Certified bond orders and spin densities of a sawtooth ring of 5 triangles in the Hubbard model

The 10 sites have one orbital each, and the 15 bonds are 1–2–3–4–5, 1–5, 1–6, 1–7, 2–6, 2–8, 3–8, 3–9, 4–9, 4–10, 5–7 and 5–10. The Hamiltonian is H = −t Σ hᵢⱼ + U Σ nᵢ↑nᵢ↓, where hᵢⱼ = Σσ (c†ᵢσ cⱼσ + h.c.) hops along a bond. Here t = 1 and U = 3, so energies are in units of t.

Consider the lowest state of this finite lattice model with eight electrons and total spin S = Sᶻ = 1, or the equal mixture if there are several. We bound its expectation values of nine local operators X, such as h₁₆, Sᶻ₆, n₆↑n₆↓ and S₁·S₆. A bond's order is ⟨hᵢⱼ⟩/2.

Bounds are rounded outwards (lower ones down, upper ones up). Ratios and percentages come from the printed numbers.

The one-electron levels are −3.236, −1.956 (twice), −0.209 (twice), 1.236, 1.338 (twice) and 1.827 (twice), so eight free electrons leave an open shell, with two in the two orbitals at −0.209. A Lanczos vector of spin 1 over 30,240 determinants shows that the lowest triplet has ⟨H⟩ ≤ −11.3464, against −10.6137 for the best determinant found, a correlation energy of 0.7327. So that triplet's ⟨X⟩ lies between the least and greatest values over all moments that obey its ceiling on ⟨H⟩, make ⟨A†B⟩ a positive semidefinite matrix, and have ⟨A†Z⟩ = 0 for Z = Σnᵢ − 8 and the total Sᶻ − 1 and S⁺. They are also invariant under the 10 permutations of the sites that preserve H. A and B run over 1, cᵢσ, nᵢ, nᵢ↑nᵢ↓, cᵢ↑cᵢ↓ and the spins Sᵢ and the families below, together with adjoints, spin-rotated images and i ↔ j.

level | added | moments | ⟨H⟩ ≥ | room under the ceiling | room/correlation energy | seconds for all X
1 | nᵢ↓cᵢ↑ on the 10 sites | 119 | −11.7410 | 0.3946 | 54% | 1.7
2 | Sᶻᵢcⱼ↑ + S⁻ᵢcⱼ↓ on the 15 bonds | 312 | −11.5199 | 0.1735 | 24% | 6.7
3 | Sᶻᵢcₖ↑ + S⁻ᵢcₖ↓ on the 20 pairs i, k two bonds apart; nᵢcⱼ↑ on the 15 bonds; c†ⱼ↓cᵢ↑cᵢ↓ on the 15 bonds | 1814 | −11.4138 | 0.0674 | 9.2% | 300
4 | stationarity conditions, ⟨[H, A†B]⟩ = 0, true of any eigenstate, for A and B of the form cᵢ↑ or nᵢ↓cᵢ↑ | 1814 | −11.4089 | 0.0625 | 8.5% | 240

Each end of each interval on ⟨X⟩ has its own verified certificate.

X | free electrons | level 1 | level 2 | level 3 | level 4 | symmetry-averaged trial state
h₁₂ | 0.806 | [0.52, 0.95] | [0.64, 0.91] | [0.708, 0.867] | [0.757, 0.816] | 0.791
h₁₆ | 1.069 | [0.83, 1.10] | [0.890, 1.065] | [0.927, 1.037] | [0.963, 1.005] | 0.990
h₁₆ − h₁₂ | 0.263 | [−0.09, 0.54] | [0.01, 0.41] | [0.076, 0.315] | [0.152, 0.243] | 0.199
Sᶻ₁ | 0.021 | [−0.10, 0.12] | [−0.078, 0.069] | [−0.058, 0.033] | [−0.031, 0.003] | −0.020
Sᶻ₆ | 0.179 | [0.08, 0.30] | [0.131, 0.278] | [0.167, 0.258] | [0.197, 0.231] | 0.220
n₁↑n₁↓ | 0.162 | [0.033, 0.150] | [0.055, 0.136] | [0.0726, 0.1235] | [0.0927, 0.1048] | 0.1005
n₆↑n₆↓ | 0.126 | [0.011, 0.114] | [0.029, 0.100] | [0.0419, 0.0880] | [0.0587, 0.0706] | 0.0666
S₁·S₂ | −0.060 | [−0.44, 0.43] | [−0.150, −0.007] | [−0.113, −0.042] | [−0.102, −0.050] | −0.075
S₁·S₆ | −0.103 | [−0.42, 0.36] | [−0.206, −0.113] | [−0.1788, −0.1329] | [−0.1692, −0.1415] | −0.1554

Level 1 proves that the interaction lowers ⟨n₆↑n₆↓⟩. Level 2 proves that ⟨h₁₆⟩ > ⟨h₁₂⟩ and that the interaction lowers ⟨S₁·S₆⟩. No level proves that the spin density on site 1 is negative, as in the trial state. Subtracting level 4's intervals of h₁₆ and h₁₂ would give [0.147, 0.248], 1.11 times as wide as bounding the difference itself. Stationarity narrows the intervals by 27% for S₁·S₂ up to 76% for n₁↑n₁↓.

A worse trial state raises the ceiling. At level 3 the interval for h₁₂ then grows like this:

ceiling raised by | room | interval | width/√room
0 | 0.0674 | [0.708, 0.867] | 0.61
0.07 | 0.1374 | [0.668, 0.896] | 0.62
0.2 | 0.2674 | [0.613, 0.933] | 0.62
1 | 1.0674 | [0.388, 1.046] | 0.64

From the first row to the third, the width goes as the room to the power 0.51, near the ½ expected if the least energy at fixed ⟨X⟩ is quadratic in ⟨X⟩.